The third gap of the optical superlattice −4 cos 2x + 5 cos 4x + 8 cos 6x

An atom on the infinite line has H = −d²/dx² + V with V = −4 cos 2x + 5 cos 4x + 8 cos 6x, of period π, in recoil units. Bound the gap between bands 3 and 4.

Bounds are rounded outwards (lower ones down, upper ones up). Percentages, and bounds on the gap for this V, come from the printed numbers.

V is even, so by Floquet theory gap n lies between the levels aₙ and bₙ that grow out of cos nx and sin nx. Here they are a₃ and b₃, of antiperiod π. Subdividing the period proves V ≥ v = −12.7, against −17 from the amplitudes alone.

a₃ is the second level among cos x, cos 3x, cos 5x, …, where
V cos x = −2 cos x + 0.5 cos 3x + 6.5 cos 5x + 4 cos 7x
V cos 3x = 0.5 cos x + 4 cos 3x − 2 cos 5x + 2.5 cos 7x + 4 cos 9x
V cos 5x = 6.5 cos x − 2 cos 3x − 2 cos 7x + 2.5 cos 9x + 4 cos 11x
V cos 7x = 4 cos x + 2.5 cos 3x − 2 cos 5x − 2 cos 9x + 2.5 cos 11x + 4 cos 13x
Twice the mean of f(H − E)g, for f and g up to cos 7x, is the matrix

  [−1 − E, 0.5, 6.5, 4]
  [0.5, 13 − E, −2, 2.5]
  [6.5, −2, 25 − E, −2]
  [4, 2.5, −2, 49 − E]

At E = 12.64 its pivots in Gaussian elimination (exact in sign) are −13.6, 0.378, 7.25 and −1.60. As two are negative, min–max gives a₃ < 12.64. On the omitted waves H − E ≥ q² + v − E, where q ≥ 9 is the wave number. So the Schur complement is at least the matrix minus Σ uuᵀ/(q² + v − E), with u each wave's column of couplings. For the lower bound take E = 12.28:

omitted | u | denominator
cos 9x | (0, 4, 2.5, −2) | 81 − 12.7 − 12.28 = 56.02
cos 11x | (0, 0, 4, 2.5) | 121 − 12.7 − 12.28 = 96.02
cos 13x | (0, 0, 0, 4) | 169 − 12.7 − 12.28 = 144.02

The entries that change are
(2, 2): 0.72 − 16/56.02 ≈ 0.43439
(2, 3): −2 − 10/56.02 ≈ −2.17851
(2, 4): 2.5 + 8/56.02 ≈ 2.64281
(3, 3): 12.72 − 6.25/56.02 − 16/96.02 ≈ 12.44180
(3, 4): −2 + 5/56.02 − 10/96.02 ≈ −2.01489
(4, 4): 36.72 − 4/56.02 − 6.25/96.02 − 16/144.02 ≈ 36.47241

The pivots become −13.3, 0.453, 7.37 and 1.37. As only one is negative, a₃ ≥ 12.28.

b₃ is the second level among sin x, sin 3x, sin 5x, …, where
V sin x = 2 sin x − 4.5 sin 3x − 1.5 sin 5x + 4 sin 7x
V sin 3x = −4.5 sin x − 4 sin 3x − 2 sin 5x + 2.5 sin 7x + 4 sin 9x
V sin 5x = −1.5 sin x − 2 sin 3x − 2 sin 7x + 2.5 sin 9x + 4 sin 11x
V sin 7x = 4 sin x + 2.5 sin 3x − 2 sin 5x − 2 sin 9x + 2.5 sin 11x + 4 sin 13x
Up to sin 7x the matrix is

  [3 − E, −4.5, −1.5, 4]
  [−4.5, 5 − E, −2, 2.5]
  [−1.5, −2, 25 − E, −2]
  [4, 2.5, −2, 49 − E]

At E = 8.58 its pivots are −5.58, 0.0490, 4.08 and −20.9. As two are negative, b₃ < 8.58. For the lower bound take E = 8.4:

omitted | u | denominator
sin 9x | (0, 4, 2.5, −2) | 81 − 12.7 − 8.4 = 59.9
sin 11x | (0, 0, 4, 2.5) | 121 − 12.7 − 8.4 = 99.9
sin 13x | (0, 0, 0, 4) | 169 − 12.7 − 8.4 = 147.9

The entries that change are
(2, 2): −3.4 − 16/59.9 ≈ −3.66711
(2, 3): −2 − 10/59.9 ≈ −2.16694
(2, 4): 2.5 + 8/59.9 ≈ 2.63356
(3, 3): 16.6 − 6.25/59.9 − 16/99.9 ≈ 16.33550
(3, 4): −2 + 5/59.9 − 10/99.9 ≈ −2.01663
(4, 4): 40.6 − 4/59.9 − 6.25/99.9 − 16/147.9 ≈ 40.36248

The pivots become −5.40, 0.0829, 6.61 and 19.5. As only one is negative, b₃ ≥ 8.4.

So 3.7 ≤ a₃ − b₃ ≤ 4.24. With other numbers of waves in each sector:

waves | b₃ | a₃ | uncertainty/gap | time
2 | [8.35, 8.61] | [11.5, 13.1] | 48% | 2 ms
3 | [8.39, 8.59] | [12.21, 12.82] | 21% | 2 ms
4 | [8.40, 8.58] | [12.28, 12.64] | 14% | 2 ms
5 | [8.4371, 8.4383] | [12.3489, 12.3526] | 0.13% | 2 ms
6 | [8.43727, 8.43745] | [12.3492, 12.3510] | 0.051% | 2 ms
7 | [8.43727, 8.43744] | [12.34930, 12.34968] | 0.014% | 2 ms
8 | [8.43728375, 8.43728434] | [12.3493248, 12.3493261] | 4.8×10⁻⁵% | 2 ms

The gap therefore lies in [3.91204046, 3.91204235]. Against a₃ ≈ 12.3493, the upper bound from four waves, 12.6326, is 0.2833 too high and the lower one, 12.2875, is 0.0618 too low. Using the smallest denominator throughout would leave it 0.0634 too low. Aronszajn's projection of V − v on the same waves leaves it 0.0483 too low.

Perturbatively, a₃ − b₃ is about twice the amplitude for scattering from wave number −3 to 3. Keeping only forward steps:
−3 → −1 → 1 → 3: (−2)×(−2)×(−2)/(8×8) ≈ −0.125
−3 → −1 → 3: (−2)×2.5/8 ≈ −0.625
−3 → 1 → 3: 2.5×(−2)/8 ≈ −0.625
−3 → 3: 4
Twice their sum is about 5.25, which is 1.34 times the true value.

Changing one amplitude:

amplitude of cos 6x | a₃ − b₃
−8 | [−8.56, −8.55]
0 | [−2.03, −2.02]
4 | [0.974, 0.975]
8 | [3.91, 3.92]
16 | [9.93, 9.94]
24 | [16.2, 16.3]

The change of sign proves that gap 3 closes for some amplitude between 0 and 4.